Is the CCSD density matrix that of any state? MgAlH with Al–H at 3.4 Å, (6e, 9o)

The model geometry is Cs, with these bond lengths in Å: Mg–Al 2.92; Al–H 1.69. Angle: H–Al–Mg 68°. From there Al–H is set to 3.4 Å, the pieces moving rigidly. H is the Coulomb Hamiltonian of 6 electrons in the 9 natural orbitals of a ¹A′ CASSCF/cc-pVDZ solution, with 10 inner orbitals (8 a′, 2 a″) kept full. This finite model is defined by its integrals in double precision, and its lower bounds say nothing about the continuum.

Orbitals (Cs labels; main atomic weights; outer means beyond the valence shells):
1 (a′): σ(Mg–Al); Al 3s 75%, Mg 3s 20%
2 (a′): nonbonding; Mg 3s 56%, Al 3s 22%
3 (a′): σ(Al–H); H 1s 60%, Al 3p 31%
4 (a′): σ*(Al–H); Al 3p 53%, H 1s 38%
5 (a′): σ(Mg–Al); Al 3p 55%, Mg 3p 26%
6 (a″): Al 3pπ
7 (a″): Mg 3pπ
8 (a′): in-plane π*(Mg–Al); Mg 3p 68%, Al 3p 16%, non-valence 15%
9 (a′): partly outer

The determinant Φ with occupations |222000000⟩ lies at −441.9413 hartree. E is H's lowest singlet eigenvalue, in millihartree (mEh) from there, and −E will be called the correlation energy. Which positivity conditions do the CCSD moments break, and does that take the CCSD energy below E?

Energy bounds are rounded outwards (lower ones down, upper ones up), and the Hartree–Fock, MP2, CCSD and CCSD(T) energies towards E. The bounds' gaps, and the percentages that follow, come from the printed numbers.

⟨H⟩ is linear in the one- and two-electron density matrices (the moments), so its minimum under conditions that every state obeys is a lower bound, here certified in interval arithmetic. The minimizing moments are called the optimum. With annihilators a, occupations n = a†a and their total N, ⟨B†B⟩ ≥ 0 for any linear combination B of monomials aa (D), a†a† (Q) or a†a (G). For aaa (T1) or a†aa (T2), the three-electron terms cancel in ⟨B†B + BB†⟩ ≥ 0. The moments are spin-invariant, and obey the sum rules ⟨X(N − 6)⟩ = ⟨XS_z⟩ = 0 for X = 1 or a†a.

Full CI (1,316 ¹A′ functions) gives a state Ψ with the leading weights |222000000⟩ 0.748, |220200000⟩ 0.116, |202020000⟩ 0.036, |112001100⟩ 0.011, |112010001⟩ 0.0078, |022002000⟩ 0.0074. Ψ proves E ≤ −114.979 and is numerically exact, so a lower bound's gap to that is its own slack. MP2, CCSD (iterated from the CISD amplitudes) and CCSD(T) are floating-point values for the same H, on the restricted Hartree–Fock solution that Φ relaxes to. Its HOMO–LUMO gap is 0.25 hartree. In mEh from Φ, it lies at −5.094, MP2 at −65.893, CCSD at −110.723 and CCSD(T) at −114.072.

The CCSD moments are symmetrized matrix elements between its left (Λ) and right states. They obey the sum rules and give its energy, but since the two states differ, squares need not be positive. Like the optima, they are uncertified. In this selection, n with no arrow counts both spins, and S is an orbital's spin.
rounded mean of | Ψ | CCSD | DQG+T1+T2 | DQG
n₁ | 1.926 | 1.929 | 1.921 | 1.888
n₂ | 1.825 | 1.836 | 1.818 | 1.802
n₃ | 1.707 | 1.741 | 1.698 | 1.648
n₄ | 0.285 | 0.257 | 0.290 | 0.295
n₅ | 0.126 | 0.118 | 0.132 | 0.165
n₆ | 0.051 | 0.050 | 0.053 | 0.084
n₇ | 0.034 | 0.033 | 0.035 | 0.040
n₈ | 0.028 | 0.018 | 0.032 | 0.050
n₉ | 0.019 | 0.018 | 0.021 | 0.028
a†₄↑a†₄↓a₃↓a₃↑ | −0.329 | −0.321 | −0.327 | −0.322
a†₅↑a†₅↓a₂↓a₂↑ | −0.194 | −0.198 | −0.195 | −0.210
a†₆↑a†₆↓a₁↓a₁↑ | −0.096 | −0.097 | −0.098 | −0.134
S₁·S₂ | −0.020 | −0.020 | −0.020 | −0.020
S₆·S₇ | −0.011 | −0.011 | −0.011 | −0.015

An eigenvalue is the least value of a condition's mean square over B with coefficients of norm 1. For the CCSD moments:
condition | eigenvalue | its operator B
D | −0.00066 | 0.50 a₆↓a₆↑ − 0.37 a₇↓a₆↑ + 0.37 a₇↑a₆↓ − 0.29 a₈↓a₄↑ + 0.29 a₈↑a₄↓ + …
Q | −0.00042 | 0.47 a†₁↑a†₃↓ − 0.47 a†₁↓a†₃↑ − 0.41 a†₂↑a†₃↓ + 0.41 a†₂↓a†₃↑ − 0.29 a†₃↑a†₃↓ + …
G | −0.0015 | 0.46 a†₂↑a₅↑ + 0.46 a†₂↓a₅↓ + 0.36 a†₃↑a₄↑ + 0.36 a†₃↓a₄↓ + 0.23 a†₃↑a₈↑ + …
T1 | −0.00029 | 0.39 a₈↑a₃↑a₂↓ − 0.30 a₈↓a₃↑a₂↑ + 0.30 a₈↑a₁↓a₁↑ − 0.29 a₈↑a₂↓a₂↑ − 0.25 a₈↑a₃↓a₃↑ + …
T2 | −0.0041 | 0.47 n₄↑a₃↑ + 0.45 n₄↓a₃↑ − 0.39 a†₃↓a₄↓a₄↑ − 0.24 n₃↓a₃↑ − 0.17 a†₅↑a₈↑a₂↑ + …

CCSD violates D, for example on orbitals 4 [σ*(Al–H)] and 6 [Al 3pπ]. For B = a₆↑a₄↑, B†B = n₄↑n₆↑ has the mean 0.00343 in Ψ, but −0.00005 in CCSD.

CCSD violates Q, for example on orbitals 1 [σ(Mg–Al)], 3 [σ(Al–H)], 4 [σ*(Al–H)], 8 [in-plane π*(Mg–Al)] and 9 [partly outer]. Take B₁ = a†₄↑a†₉↑, B₂ = a†₁↑a†₈↑ and B₃ = a†₁↑a†₃↑.
rounded mean of | Ψ | CCSD
B₁†B₁ = (1−n₄↑)(1−n₉↑) = 1 − n₄↑ − n₉↑ + n₄↑n₉↑ | 0.849042 | 0.862608
B₂†B₂ = (1−n₁↑)(1−n₈↑) = 1 − n₁↑ − n₈↑ + n₁↑n₈↑ | 0.034548 | 0.033741
B₃†B₃ = (1−n₁↑)(1−n₃↑) = 1 − n₁↑ − n₃↑ + n₁↑n₃↑ | 0.005126 | 0.000128
B₁†B₂ = a₉↑a₄↑a†₁↑a†₈↑ = a†₁↑a†₈↑a₉↑a₄↑ | −0.000160 | 0.000062
B₁†B₃ = a₉↑a₄↑a†₁↑a†₃↑ = a†₁↑a†₃↑a₉↑a₄↑ | −0.009096 | −0.009215
B₂†B₃ = −(1 − n₁↑)a†₃↑a₈↑ | −0.000005 | 0.001135
For B = B₁ − 3B₂ + 80B₃, the last column gives ⟨B†B⟩ = 0.862608 + 9×0.033741 + 6400×0.000128 − 6×0.000062 − 160×0.009215 − 480×0.001135 = −0.034095, against 32.514374 in Ψ.

CCSD violates G, for example on orbitals 1 [σ(Mg–Al)], 2 [nonbonding], 3 [σ(Al–H)] and 6 [Al 3pπ]. Take B₁ = a†₁↑a₆↓, B₂ = a†₂↑a₆↓ and B₃ = a†₃↑a₆↓.
rounded mean of | Ψ | CCSD
B₁†B₁ = (1−n₁↑)n₆↓ = n₆↓ − n₁↑n₆↓ | 0.014442 | 0.013973
B₂†B₂ = (1−n₂↑)n₆↓ = n₆↓ − n₂↑n₆↓ | 0.012020 | 0.010226
B₃†B₃ = (1−n₃↑)n₆↓ = n₆↓ − n₃↑n₆↓ | 0.004290 | 0.000632
B₁†B₂ = −n₆↓a†₂↑a₁↑ | 0.005457 | 0.005786
B₁†B₃ = −n₆↓a†₃↑a₁↑ | 0.002854 | 0.002947
B₂†B₃ = −n₆↓a†₃↑a₂↑ | 0.000756 | 0.000601
For B = 3B₁ − B₂ − 11B₃, the last column gives ⟨B†B⟩ = 9×0.013973 + 0.010226 + 121×0.000632 − 6×0.005786 − 66×0.002947 + 22×0.000601 = −0.003541, against 0.456614 in Ψ.

The lower bounds L are:
conditions | L | gap over −E | seconds
DQ | −492.146 | 328% | 0.7
DQG | −134.256 | 17% | 0.8
DQG+T1 | −129.545 | 13% | 1.7
DQG+T1+T2 | −116.235 | 1.1% | 17
Each comes with an identity ⟨H⟩ − L = a sum of squares, which holds for any moments that obey the sum rules. Split by condition, the certificates found give, in mEh:
certificate | moments | D | Q | G | T1 | T2 | rounding | ⟨H⟩ − L
DQ | Ψ | 339.550 | 37.616 | – | – | – | 0.001 | 377.167
DQ | CCSD | 344.041 | 37.382 | – | – | – | 0.000 | 381.423
DQG | Ψ | 4.924 | 1.877 | 12.475 | – | – | 0.001 | 19.277
DQG | CCSD | 5.254 | 2.546 | 15.733 | – | – | 0.000 | 23.533
DQG+T1 | Ψ | 2.753 | 0.000 | 7.445 | 4.367 | – | 0.001 | 14.566
DQG+T1 | CCSD | 3.149 | 0.000 | 10.291 | 5.382 | – | 0.000 | 18.822
DQG+T1+T2 | Ψ | 0.032 | 0.019 | 0.139 | 0.009 | 1.056 | 0.001 | 1.256
DQG+T1+T2 | CCSD | 0.124 | 0.393 | 0.381 | 0.033 | 4.582 | −0.001 | 5.512

CCSD is at least 4.256 mEh above E (about 3.7% of −E), although no state has its moments. CCSD(T) is at least 0.907 mEh above E (about 0.79% of −E). MP2 is at least 49.086 mEh above E (about 43% of −E).